Is there a bond in the 4fφ state of an electron and the charges 1.5 and 1?

An electron in ℝ³ has H = −½Δ − 1.5/r_A − 1/r_B in atomic units, with A and B fixed R apart. In ξ = (r_A+r_B)/R and η = (r_B−r_A)/R, the level that becomes 4f in the united atom, 4fφ, has axial angular momentum m = 3, no node in ξ and no node in η. With its energy E(R), does W = E + 1.5/R have a well, or dip under its limit at infinite R?

Bounds are rounded outwards (lower ones down, upper ones up), with R²E rounded down and distances after "good to" up. The percentage and the limit on t come from the printed numbers, and are rounded down.

At large R, 4fφ becomes A's n = 4 parabolic state with n₁ = 0, n₂ = 0, at −9/128. There W ≈ −9/128 + 1/(2R) + 160/(3R³) (uncertified), which repels at long range through the charges 1 and 0.5 of the fragments.

With E = −2p²/R², 2r_Ar_B(H−E) is the sum of X = −∂(ξ²−1)∂ + 9/(ξ²−1) + p²(ξ²−1) − 2.5Rξ on ξ > 1 and Y = −∂(1−η²)∂ + 9/(1−η²) + p²(1−η²) − 0.5Rη on |η| < 1. X's lowest eigenvalue α and Y's lowest β grow with p and cancel at the level, so 4fφ lies above a trial energy exactly when α + β > 0 there. On Laguerre and Legendre series, X and Y are diagonal plus a sum of squares. Dropping the squares beyond a cut gives exact floors under α and β, and zeroing the coefficients beyond it gives ceilings. At R = 80, cuts at N Laguerre and L Legendre terms give:
N | L | W ≥ | W ≤ | above −9/128?
2 | 6 | −0.15772 | −0.05507 | undecided
2 | 8 | −0.11114 | −0.06113 | undecided
2 | 10 | −0.07451 | −0.06341 | undecided
2 | 12 | −0.06472 | −0.06391 | yes
2 | 14 | −0.06407 | −0.06396 | yes
3 | 16 | −0.06398 | −0.06397 | yes

By the virial theorem the product RE falls as R grows, with slope −⟨−½Δ⟩. So a floor under E at R keeps W ≥ −9/128 inwards as far as (RE + 1.5)/(−9/128). From R = 80:
E(80) ≥ −0.0828, so RW ≥ 80×(−0.0828) + 1.5 = −5.124, good to 72.9.
E(72.9) ≥ −0.084, so RW ≥ 72.9×(−0.084) + 1.5 = −4.6236, good to 65.8.
E(65.8) ≥ −0.0854, so RW ≥ 65.8×(−0.0854) + 1.5 = −4.11932, good to 58.6.
E(58.6) ≥ −0.0872, so RW ≥ 58.6×(−0.0872) + 1.5 = −3.60992, good to 51.4.
E(51.4) ≥ −0.0895, so RW ≥ 51.4×(−0.0895) + 1.5 = −3.1003, good to 44.1.
E(44.1) ≥ −0.0926, so RW ≥ 44.1×(−0.0926) + 1.5 = −2.58366, good to 36.8.
E(36.8) ≥ −0.0968, so RW ≥ 36.8×(−0.0968) + 1.5 = −2.06224, good to 29.4.
E(29.4) ≥ −0.104, so RW ≥ 29.4×(−0.104) + 1.5 = −1.5576, good to 22.2.
E(22.2) ≥ −0.113, so RW ≥ 22.2×(−0.113) + 1.5 = −1.0086, good to 14.4.
E(14.4) ≥ −0.132, so RW ≥ 14.4×(−0.132) + 1.5 = −0.4008, good to 5.8.
E(5.8) ≥ −0.171, so RW ≥ 5.8×(−0.171) + 1.5 = 0.5082, which isn't negative.
These 11 steps (60 ms) prove W ≥ −9/128 for all R ≤ 80. They exclude neither a well above −9/128 nor one beyond 80. The 0.5/R alone would allow steps of 0.5/(9/128) ≈ 7.11; the first is 7.1, and the shortest but the last 7.1.

As the lowest level of its symmetry, 4fφ also has a concave R²E, since in lengths scaled by R it is the minimum of expectation values that are linear in R. So its chords are floors, and 4 of them (with coefficients shown rounded) do the same work:
0 to 10: R²E from 0 to −14.92, so W ≥ 0.008/R ≥ 0.000800
10 to 20: R²E from −14.92 to −46.82, so W ≥ 16.98/R² − 1.69/R ≥ −0.042050
20 to 40: R²E from −46.82 to −151.58, so W ≥ 57.94/R² − 3.738/R ≥ −0.060290
40 to 80: R²E from −151.58 to −529.44, so W ≥ 226.28/R² − 7.9465/R ≥ −0.069767

At R = 80, E ≤ −0.082724 lies at least 0.0124 under −9/128, which is at least 66.1% of the repulsion 1.5/80. Multiplying both charges by t and dividing R by t multiplies E by t² and the repulsion by t³, so 4fφ would dip under its limit for t < 0.661.